An organic radical with 22 nuclei, in a field

An electron spin 1/2 has H = 100 Sᶻ + Σ A S·I (model values, MHz) with 6 × ¹H (I = 1/2, A = 30), 4 × ²H (I = 1, A = 6), 4 × ¹H (I = 1/2, A = 3), 4 × ¹⁹F (I = 1/2, A = 2) and 4 × ¹⁹F (I = 1/2, A = −1). Bound the lowest energy E at M = Sᶻ + Σ Iᶻ = −11/2, 1/2 and 19/2.

Bounds are rounded outwards (lower ones down, upper ones up), and the pieces' minima and the coefficients in Hψ/ψ are rounded down. Gains and percentages come from the printed bounds.

A star of bonds has no sign problem, so by Perron–Frobenius each group's total spin K is maximal in the lowest state, K = (3, 4, 2, 2, 2). Give each a piece A S·K + βSᶻ − μm, with m = Sᶻ + Kᶻ. These sum to H − μM if Σβ = 100 + 4μ, and then E ≥ μM + the sum of their minima. Their lower Breit–Rabi levels are −A/4 − μm − ½√(A²(K+½)² + 2Aβm + β²), or AK/2 ± β/2 − μm in the stretched states m = ±(K+½). With μ = 0, β = (74, 13, 8, 5, 0) gives E ≥ −90.568 − 20.500 − 7.683 − 4.973 − 1.000 = −124.724 at every M.

Barta's bound is E ≥ min Hψ/ψ for any ψ > 0, with the off-diagonal elements made negative. View a group as 2K qubits with n up, and take ψ = Π zⁿ. To the diagonal energy, flip-flops add −Σ|A|z(2K − n)/2 with the electron up, and −Σ|A|n/(2z) with it down.

M = −11/2. The basis state Sᶻ = −1/2, Kᶻ = (3, −2, −2, −2, −2) gives E ≤ −(100 + 30×3 − 6×2 − 3×2 − 2×2 + 1×2)/2 = −85. With μ = −4 the minima are:
  A = 30, β = 34.4, at m = 5/2: −7.5 + 10 − ½√(105² + 5160 + 34.4²) ≥ −63.395
  A = 6, β = 48.4, at m = −5/2: −1.5 − 10 − ½√(27² − 1452 + 48.4²) ≥ −31.622
  A = 3, β = 5.6, at m = −5/2 (stretched): 3 − 2.8 − 10 ≥ −9.800
  A = 2, β = 1.4, at m = −5/2 (stretched): 2 − 0.7 − 10 ≥ −8.700
  A = −1, β = −5.8, at m = −3/2: 0.25 − 6 − ½√(2.5² − 17.4 + 5.8²) ≥ −8.122
So E ≥ −63.395 − 31.622 − 9.800 − 8.700 − 8.122 + 22 = −99.639. With z = (1.4, 0.69, 0.26, 0.16, 1), Hψ/ψ is at least:
  electron up, Σn = 7: −157.76 + 36n₁ + 5.07n₂ + 1.89n₃ + 1.16n₄, least at (0, 0, 0, 3, 4): −154.28
  electron down, Σn = 8: 11 − 25.715n₁ − 7.348n₂ − 7.27n₃ − 7.25n₄, least at (6, 2, 0, 0, 0): −157.986
So E ≥ −157.986 by Barta. Diagonalizing 669 states certifies [−95.64, −95.63], with ⟨Kᶻ⟩ ≈ (2.60, −1.80, −1.92, −1.97, −2.00).

M = 1/2. The basis state Sᶻ = −1/2, Kᶻ = (3, 4, −2, −2, −2) gives E ≤ −(100 + 30×3 + 6×4 − 3×2 − 2×2 + 1×2)/2 = −103. With μ = −1.8 the minima are:
  A = 30, β = 46.8, at m = 5/2: −7.5 + 4.5 − ½√(105² + 7020 + 46.8²) ≥ −74.126
  A = 6, β = 28, at m = 3/2: −1.5 + 2.7 − ½√(27² + 504 + 28²) ≥ −21.256
  A = 3, β = 14, at m = −3/2: −0.75 − 2.7 − ½√(7.5² − 126 + 14²) ≥ −9.069
  A = 2, β = 7, at m = −3/2: −0.5 − 2.7 − ½√(5² − 42 + 7²) ≥ −6.029
  A = −1, β = −3, at m = −5/2 (stretched): −1 + 1.5 − 4.5 ≥ −4.000
So E ≥ −74.126 − 21.256 − 9.069 − 6.029 − 4.000 − 0.9 = −115.38. With z = (1.56, 1.67, 1, 1, 1), Hψ/ψ is at least:
  electron up, Σn = 13: −203.48 + 38.4n₁ + 8.01n₂ + 3n₃ + 2n₄, least at (0, 1, 4, 4, 4): −175.47
  electron down, Σn = 14: 11 − 24.616n₁ − 4.797n₂ − 3n₃ − 2n₄, least at (6, 8, 0, 0, 0): −175.072
So E ≥ −175.47 by Barta. Diagonalizing 1452 states certifies [−110.3012, −110.3011], with ⟨Kᶻ⟩ ≈ (2.94, 3.88, −1.89, −1.98, −2.00).

M = 19/2. The basis state Sᶻ = −1/2, Kᶻ = (3, 4, 2, 2, −1) gives E ≤ −(100 + 30×3 + 6×4 + 3×2 + 2×2 + 1×1)/2 = −112.5. With μ = 0.3 the minima are:
  A = 30, β = 73, at m = 5/2: −7.5 − 0.75 − ½√(105² + 10950 + 73²) ≥ −90.870
  A = 6, β = 13, at m = 7/2: −1.5 − 1.05 − ½√(27² + 546 + 13²) ≥ −21.550
  A = 3, β = 7.2, at m = 3/2: −0.75 − 0.45 − ½√(7.5² + 64.8 + 7.2²) ≥ −7.775
  A = 2, β = 5, at m = 3/2: −0.5 − 0.45 − ½√(5² + 30 + 5²) ≥ −5.423
  A = −1, β = 3, at m = −3/2: 0.25 + 0.45 − ½√(2.5² + 9 + 3²) ≥ −1.763
So E ≥ −90.870 − 21.550 − 7.775 − 5.423 − 1.763 + 2.85 = −124.531. With z = (3.21, 20.1, 41.1, 62.2, 127), Hψ/ψ is at least:
  electron up, Σn = 22: −1531.7 + 63.15n₁ + 63.3n₂ + 63.15n₃ + 63.2n₄ + 63n₅, least at (6, 4, 4, 4, 4): −142.2
  electron down, Σn = 23: 11 − 19.673n₁ − 3.15n₂ − 1.537n₃ − 1.017n₄ + 0.496n₅, least at (6, 8, 4, 4, 1): −141.958
So E ≥ −142.2 by Barta. Diagonalizing 105 states certifies [−119.1148, −119.1147], with ⟨Kᶻ⟩ ≈ (2.97, 4.00, 2.00, 2.00, −1.00).

Each bound's distance from the upper end of E's enclosure, relative to that end's gain below the basis state. The last two bounds optimize a log ψ that is quadratic in the n's:
M | gain | pieces | Barta | quadratic, lower | quadratic, upper
−11/2 | 10.63 | 38% | 587% | −98.88 (31%) | −95.45 (1.7%)
1/2 | 7.3011 | 70% | 893% | −112.60 (31%) | −110.2935 (0.10%)
19/2 | 6.6147 | 82% | 349% | −119.44 (4.9%) | −119.1147 (<0.01%)